How much frustration a ferromagnet on a modulated triangular lattice survives, J = (−0.25, −0.5, J₃, −1)

Spins 1/2 sit on an infinite triangular lattice with a periodic pattern of couplings. Its 2D cell has nine sites (A1 to A6, B1, B2, C), and B2(0,1) is B2 shifted by (0,1) cells. Each cell's 27 bonds form four symmetry classes:
class 1, J₁ = −0.25: A1–A4, A2–A5, A3–A6 (making dimers)
class 2, J₂ = −0.5: A1–B1, A1–B2(0,1), A2–B1, A2–B2, A3–B1, A3–B2(1,0), A4–B1, A4–B2(0,1), A5–B1, A5–B2, A6–B1, A6–B2(1,0) (making a connected net)
class 3, J₃ > 0: A1–A2, A1–A3(−1,1), A2–A6(−1,0), A3–A5, A4–A5(0,1), A4–A6 (making hexagons)
class 4, J₄ = −1: A1–C, A2–C, A3–C(1,−1), A4–C(1,0), A5–C(1,−1), A6–C(1,0) (making six-arm stars)
H = Σ J Sᵢ·Sⱼ counts each bond once, with ħ = 1. Bound J₃*, the largest J₃ at which the fully polarized state is a ground state.

Bounds are rounded outwards (lower ones down, upper ones up), and a tiny safety margin can shift even round values. Gaps come from the printed bounds.

Let p₁, p₂, p₃, p₄ average the singlet projector Π = 1/4 − S·S by class. A cell's energy exceeds the polarized state's by 0.75 p₁ + 6p₂ − 6J₃p₃ + 6p₄. Three spins obey aΠ₁₂ + bΠ₂₃ ≥ Π₁₃/(1/a + 1/b) for a, b > 0, like conductances in series. The path A1–C–A2 spans a class-3 bond. Sharing each ferromagnetic coupling among that path's symmetry copies gives 1/2 to each of its two class-4 bonds. So J₃* ≥ 1/(2 × 2) = 1/4.

To test a magnon, tilt the spins by small angles proportional to u = −3, 4, −4, 3, 4, −4, 0, 0, 0 on A1, A2, A3, A4, A5, A6, B1, B2, C, changing sign with each step along the second axis. A bond's Π is then proportional to (Δu)², and by class Σ(Δu)² is 36, 4 × 3² + 8 × 4² = 164, 4 × 7² + 2 × 8² = 324 and 2 × 3² + 4 × 4² = 82. So J₃* ≤ (0.25 × 36 + 0.5 × 164 + 82)/324 = 173/324 < 0.534.

This optimized state lies below the polarized one for J₃ over its entry, by interval arithmetic.
state | J₃* ≤
one magnon, with Bloch phases (120°, −120°) per cell | 0.523
A search for compact bound states of two, three or four magnons found none that beats one magnon.

Spread the coefficients of 0.75 p₁ + 6p₂ − 6J₃p₃ + 6p₄ over a cluster to make an operator W, perhaps with added terms whose weights cancel over equivalent places. If W ≥ 0, then summing its symmetry copies shows that no state lies below the polarized one, so J₃* ≥ J₃. Here are two of 24 clusters tried with tuned weights, each the best trade-off of bound and simplicity in its size range:
I, a triangle with four of its nine neighbours: A1, A4, B1, A2, A6, C, C(1,0)
II, a triangle with four of its nine neighbours and two further sites: A1, A2, B1, A4, A5, A3, A6, C(1,0), C(1,−1)
The table has the best J₃ at which a search by Newton's method certified each, to 0.001, with the number of free weights in brackets.
cluster | sites | equal weights | tuned weights | added pair terms | added four-site terms | gap relative to 0.523 | seconds
I | 7 | 0.499 | 0.499 (2) | none free | 0.499 (3) | 4.6% | 0.1
II | 9 | 0.301 | 0.522 (5) | 0.522 (10) | not run | 0.19% | 0.2

At J₃ = 0.52, number the sites of II from 1 to 9 and share out these weights evenly:
Π, class 1, total 0.75: 0.5 over 1–4, 2–5; 0.25 over 6–7
Π, class 2, total 6: 2 over 1–3, 2–3; 2 over 3–4, 3–5; 2 over 3–6, 3–7
Π, class 3, total −3.12: −0.54 over 1–2; −2.58 over 4–7, 5–6
Π, class 4, total 6: 3 over 4–8, 5–9; 3 over 6–9, 7–8
Interval Cholesky factorization proves W ≥ 0.0052 outside the polarized multiplet, where it vanishes, so J₃* ≥ 0.52. The table's 0.522 comes from a separate certificate at that J₃, with the weights tuned to seven decimals.

The best lower bound is the table's entry for II with tuned weights, whose certificate isn't printed. So 0.522 ≤ J₃* ≤ 0.523. The two sides are only 0.001 apart.